Two atoms in a one-dimensional trap with a point barrier

Atoms A and B of masses 2 and 3 move on a continuous line, each in a harmonic trap with ħ = ω = 1, at whose centre sits a fixed point barrier C. Pairs repel by gδ(x − x′), with g(AB) = 1, g(AC) = 5 and g(BC) = 5. E is the lowest level of odd parity.

Bounds are rounded outwards (lower ones down, upper ones up). Gaps come from the printed numbers.

In mass-scaled coordinates this is a plane oscillator, where a pair of reduced mass μ makes a δ line of strength γ = g√μ: 1√(6/5) = 1.0954 for AB, 5√2 = 7.0711 for AC and 5√3 = 8.6603 for BC. Each ordering fills a wedge of angle φ, with cos²φ = (6/5) × 2/2² = 3/5 (39.232°) for BAC, cos²φ = (6/5) × 3/3² = 2/5 (50.768°) for ABC and φ = 90° for ACB. Free levels are 2, 2, 4, 4, 4, 4, 6, 6, …, and hard cores on all three pairs give 1 + 180°/90.000° in ACB, so 2 ≤ E ≤ 3.

In the free states with (1, 0) and (0, 1) quanta along and across AB, √π V = 1.0954 × [[1, 0], [0, 0]] + 7.0711 × [[3/5, 0.4899], [0.4899, 2/5]] + 8.6603 × [[2/5, −0.4899], [−0.4899, 3/5]] ≈ [[8.802, −0.779], [−0.779, 8.025]], with eigenvalues 7.543 and 9.284, so first order estimates 2 + 7.543/√π = 6.256, beyond even the hard-core value.

Weinstein weakens each line by letting it act on only n Hermite modes. With G their free resolvent, each negative eigenvalue of 1/γ + G(ε) is a level lifted above ε. Take ε = 2.86 and the mode x exp(−x²/2), which leaves 1.36 for the motion across. On one line G = Γ(−0.43)/2Γ(0.07) = −0.1319. Between lines whose directions differ by θ, √π G = Σⱼ C(2j, j) 4⁻ʲ cos²ʲ⁻¹θ (cos²θ − 2j sin²θ)/(2j + 2 − ε):
AB and AC, θ = 39.232°: √(3/5) × [−1/0.86 − (1/10)/1.14 − (9/40)/3.14 − (81/400)/5.14 − (2457/16000)/7.14 + …], so the whole series gives G = −0.6163
AB and BC, θ = 50.768°: √(2/5) × [−1/0.86 − (2/5)/1.14 − (3/10)/3.14 − (4/25)/5.14 − (77/1000)/7.14 + …], so G = −0.5913
AC and BC, θ = 180° − 90.000°: G = 0 at a right angle.
On AB, AC and BC, 1/γ + G = [[0.9129 − 0.1319, −0.6163, −0.5913], [−0.6163, 0.1414 − 0.1319, 0], [−0.5913, 0, 0.1155 − 0.1319]], with eigenvalues −0.551, −0.0038 and 1.33. Of two free levels under 2.86, none can stay, so E ≥ 2.86. At 2.91, [[0.830, −0.591, −0.575], [−0.591, 0.059, 0], [−0.575, 0, 0.033]] lifts one of two, too few.

Rayleigh–Ritz with polynomials in each wedge's polar coordinates gives upper bounds. Gaps are relative to the shift from 2, about 0.864.
n | trial functions | lower | upper | gap | time
1 | hard cores | 2.86 | 3.00 | 16% | 0.13 s
2 | 18 | 2.8637 | 2.8722 | 0.98% | 0.15 s
4 | 60 | 2.8637511 | 2.8637593 | 0.00095% | 0.18 s
8 | 126 | 2.86375175 | 2.86375196 | 2.4×10⁻⁵% | 0.26 s
So 2.86375175 ≤ E ≤ 2.86375196. Eight modes give 2.850 without AB (whose trial ⟨V⟩ is 0.0002), 2.193 without AC (whose trial ⟨V⟩ is 0.069) and 2.125 without BC (whose trial ⟨V⟩ is 0.058).

The same methods enclose the other low levels of this symmetry.
level | free | bounds (lower at n = 8) | all cores hard
second | 2 | [3.499057, 3.499127] | 1 + 180°/50.768° ≈ 4.546 in ABC
third | 4 | [4.800755, 4.800758] | 3 + 180°/90.000° ≈ 5.000 in ACB
fourth | 4 | [4.836960, 4.836962] | 1 + 360°/90.000° ≈ 5.000 in ACB
fifth | 4 | [4.940056, 4.940058] | 1 + 180°/39.232° ≈ 5.588 in BAC
sixth | 4 | [5.42208, 5.42239] | 3 + 180°/50.768° ≈ 6.546 in ABC

Scaling all couplings:
g(AB), g(AC), g(BC) | lower at n = 16 | upper
0.1, 0.5, 0.5 | 2.3263934 | 2.3263935
0.5, 2.5, 2.5 | 2.7480882 | 2.7480884
2, 10, 10 | 2.9295423 | 2.9295425
10, 50, 50 | 2.9855807 | 2.9855809